Magnetization steps of spins 1 on an octagonal antiprism

All 16 sites have spin s = 1. H = Σ J Sᵢ·Sⱼ over 32 bonds:
J = 2 on 1–2, 1–8, 2–3, 3–4, 4–5, 5–6, 6–7, 7–8, 9–10, 9–16, 10–11, 11–12, 12–13, 13–14, 14–15, 15–16
J = 1 on 1–9, 1–10, 2–10, 2–11, 3–11, 3–12, 4–12, 4–13, 5–13, 5–14, 6–14, 6–15, 7–15, 7–16, 8–9, 8–16
Bound the lowest energy E(S) of each total spin. With M the total Sᶻ, which M are provably the ground state's in H − hM?

Bounds on E(S) are rounded outwards (lower ones down, upper ones up). Gaps, steps and percentages come from the printed numbers.

The polarized state has E(16) = 16×2 + 16×1 = 48. A magnon Σ uᵢS⁻ᵢ lowers this by ε if εuᵢ = Σⱼ J sⱼ(uᵢ − uⱼ). Here Σⱼ J sⱼ is 6 on every site, which leads to ε(ε − 4)(ε − 10)²(ε² − 12ε + 34)²(ε⁴ − 24ε³ + 196ε² − 608ε + 514)² = 0. The largest ε is 10 (2-fold). With each spin split into 2s spins 1/2, magnons are bosons whose hard cores and SᶻSᶻ repulsion (J > 0) only raise the energy, so E(16 − k) ≥ 48 − 10k, and ε is the saturation field. A mode with this ε has u = 1 on {1,3,5,7} and −1 on {2,4,6,8}, and 0 elsewhere.

For S = 4, split H − 1.5M into solvable pieces and their symmetry images, whose minima add up to a lower bound. S(A) sums the spins on the sites A, and a ⊗ b → c gives the sizes of two spins and of their sum. M′ is a piece's own M:
  0.75 S₁·S(2,8) is least at 1 ⊗ 2 → 1: 0.75×(−3) = −2.25 [16 images]
  0.25 S(1,2,10)² − 0.5M′ is least at spin 0: 0.25×0 − 0.5×0 = 0 [16 images]
Bonds in several pieces get their full J: 2×0.75 + 0.5 = 2 on 1–2; 2×0.5 = 1 on 1–9 (and bonds equivalent by symmetry). The pieces' fields total 3×0.5 = 1.5 on every site. Subtract the squares' s(s+1) terms, 24. The sum is −16×2.25 − 24 = −60, so at M = S, E(S) ≥ −60 + 1.5S.

A moment bound minimizes ⟨H⟩ requiring only ⟨O†O⟩ ≥ 0 for spin polynomials O of a given degree (at degree 3, scalars and vectors on connected sites), and that S² acts as S(S+1) in the moments used. From degree 2 it also uses two facts about a sector's lowest state: ⟨[H, Sᵢ·Sⱼ×Sₖ]⟩ = 0, and ⟨[O, [H, O]]⟩ ≥ 0 for O = Σ c Sᵢ·Sⱼ. At S = 4 the sizes are 8 (<0.1 s), 284 (0.5 s) and 1324 (4 s) moments. Certified bounds on E(S), with the pieces retuned for each S:
S | multiplets | magnons ≥ | pieces ≥ | degree 1 ≥ | degree 2 ≥ | degree 3 ≥ | trial ≤
15 | 15 | 38.000 | 37.500 | 10.999 | 37.174 | 37.956 | 38.000
14 | 120 | 28.000 | 27.000 | 1.624 | 26.984 | 28.028 | 28.203
13 | 664 | 18.000 | 16.500 | −7.126 | 17.432 | 18.501 | 18.986
12 | 2820 | 8.000 | 6.000 | −15.251 | 8.516 | 9.602 | 10.033
11 | 9708 | −2.000 | −4.500 | −22.751 | 0.242 | 1.341 | 2.061
10 | 28,000 | −12.000 | −14.000 | −29.626 | −7.387 | −6.296 | −5.647
9 | 69,120 | −22.000 | −23.000 | −35.876 | −14.366 | −13.310 | −12.378
8 | 148,122 | −32.000 | −32.000 | −41.501 | −20.689 | −19.695 | −18.842
7 | 278,070 | −42.000 | −38.000 | −46.501 | −26.349 | −25.438 | −24.358
6 | 459,576 | −52.000 | −44.000 | −50.876 | −31.340 | −30.524 | −29.589
5 | 669,240 | −62.000 | −49.500 | −54.626 | −35.655 | −34.929 | −33.825
4 | 854,880 | −72.000 | −54.000 | −57.751 | −39.280 | −38.631 | −37.764
3 | 945,504 | −82.000 | −55.500 | −60.251 | −42.197 | −41.606 | −40.605
2 | 877,320 | −92.000 | −57.000 | −62.126 | −44.388 | −43.846 | −43.147
1 | 625,992 | −102.000 | −58.500 | −63.376 | −45.834 | −45.343 | −44.626
0 | 227,475 | −112.000 | −60.000 | −64.001 | −46.510 | −46.052 | −45.830

Relative to the spectrum's width, about 48 + 45.83 = 93.83, the worst gaps to the trial energies are 71% for magnons (at S = 0), 17% for pieces (at S = 4), 29% for degree 1 (at S = 15), 2.1% for degree 2 (at S = 7) and 1.2% for degree 3 (at S = 5).

M = S is lowest wherever its trial energy − hS is below the lower bound − hS′ of every other spin S′. That proves these steps below saturation:
  M = 0 between h = 0 and −45.343 + 45.83 = 0.487
  M = 14 between h = 28.203 − 18.501 = 9.702 and 38 − 28.203 = 9.797
  M = 15 between h = 38 − 28.028 = 9.972 and 48 − 38 = 10
The widest of these, at M = 0, spans 4.9% of the saturation field. The table leaves M = 1, 2, 3, 4, 5, 6, 7, 8, 9, 10, 11, 12 and 13 undecided.